Bound states of a waveguide junction with three leads

· · · · · · · · A ·
· · · B · · C D E F
← G · H I J K · L ·
· M N O · P · · · ·
← Q · · · · · · · ·
· R → · · · · · · ·

The lettered columns are 2, 3, 2, 3, 2, 3, 3, 3 and 2 wide, and the rows, from the top, 2, 2, 2, 3, 3 and 3 high. Each arrow continues its row or column to infinity. With hard walls, bound the eigenvalues λₙ of −∇² below the continuum.

Bounds are rounded outwards (lower ones down, upper ones up). Gaps and binding energies come from the printed numbers.

The leads are 2 and 3 wide, so the continuum's edge is π²/9 = 1.096623. Hersch's method gives each shared border its own number p, and adds p∫ψ² over that border to the energy on one side and −p∫ψ² on the other, which changes nothing in total. Each piece then separates into intervals with these Robin coefficients at their ends (∞ at walls), and λ₁ is at least the lowest piece's level. The table gives each interval's two coefficients and its ground state, with rounded constants and coordinates measured within the piece, and adds up the exact levels, each rounded down.

piece | x ends: ground state | y ends: ground state | level ≥
A | (∞, ∞): sin(πx/3) | (−0.58, ∞): sinh(0.352(2−y)) | 1.096 − 0.124 = 0.972
B | (∞, ∞): sin(πx/2) | (−1.24, ∞): sinh(1.22(2−y)) | 2.467 − 1.492 = 0.975
C | (∞, −0.15): sin(0.405x) | (0.21, ∞): sin(0.900(2−y)) | 0.164 + 0.810 = 0.974
D | (0.15, −1.22): cosh(1.22x + 0.12) | (∞, ∞): sin(πy/2) | −1.492 + 2.467 = 0.975
E | (1.22, 1.24): sin(0.702(3−x) + 0.51) | (0.58, 0.58): cos(0.695y − 0.70) | 0.492 + 0.483 = 0.975
F | (−1.24, ∞): sinh(1.22(2−x)) | (∞, ∞): sin(πy/2) | −1.492 + 2.467 = 0.975
G | (1.22, ∞): sin(1.19(2−x)) | (−0.75, ∞): sinh(0.644(2−y)) | 1.404 − 0.415 = 0.989
H | (∞, 0.02): sin(0.798x) | (0.02, 1.24): sin(0.583(2−y) + 0.44) | 0.636 + 0.339 = 0.975
I | (−0.02, −1.22): cosh(1.22x − 0.016) | (∞, ∞): sin(πy/2) | −1.493 + 2.467 = 0.974
J | (1.22, −0.68): sinh(0.650x + 0.59) | (1.22, ∞): sin(1.19(2−y)) | −0.423 + 1.404 = 0.981
K | (0.68, ∞): sin(0.766(3−x)) | (∞, −0.21): sin(0.623y) | 0.586 + 0.387 = 0.973
L | (∞, ∞): sin(πx/3) | (∞, −0.58): sinh(0.352y) | 1.096 − 0.124 = 0.972
M | (∞, 0.22): sin(0.905x) | (0.04, 0.75): sin(0.395(3−y) + 0.49) | 0.818 + 0.156 = 0.974
N | (−0.22, −0.1): cosh(0.348(3−x) − 0.30) | (∞, ∞): sin(πy/3) | −0.121 + 1.096 = 0.975
O | (0.1, ∞): sin(0.844(2−x)) | (∞, −0.02): sin(0.511y) | 0.712 + 0.260 = 0.972
P | (∞, ∞): sin(πx/2) | (∞, −1.22): sinh(1.22y) | 2.467 − 1.485 = 0.982
Q | (0.35, ∞): sin(0.960(2−x)) | (0.28, −0.04): cos(0.235y − 0.87) | 0.921 + 0.055 = 0.976
R | (∞, 0.35): sin(0.960x) | (∞, −0.28): sin(0.227y) | 0.921 + 0.051 = 0.972

The leads at Q and R, with p = −0.35, have π²/9 − 0.35² ≥ 0.974 and the lead at G, with p = −1.22, has π²/4 − 1.22² ≥ 0.979. So λ₁ ≥ 0.972.

Cutting off a lead 1.5 widths down with a Robin wall of coefficient κ leaves a tail that costs at least its threshold minus κ². So λₙ is at least the smaller of that and the cut region's n-th level, which finite elements bound by Lehmann–Goerisch. The same functions, with tails that decay at the rate κ, give upper bounds. Binding is the edge minus the upper bound.

n | widest lead's κ | lower | upper | binding/edge | gap/binding
1 | 0.1944 | 1.05875 | 1.05879 | 3.45% | 0.11%

Neumann cuts 0.5 widths down the leads (Robin ones in narrower leads) leave level 2 at or above 1.110, so exactly one level lies below the edge. The maps give the trial probabilities in percent (uncertified).

n = 1, with under 1% in the leads (rounding makes the sum 99%):
 ·  ·  ·  ·  ·  ·  · 14  ·
 ·  · <1  ·  · <1  2 67  2
<1  · <1 <1 <1 <1  · 14  ·
<1 <1 <1  · <1  ·  ·  ·  ·
<1  ·  ·  ·  ·  ·  ·  ·  ·
<1  ·  ·  ·  ·  ·  ·  ·  ·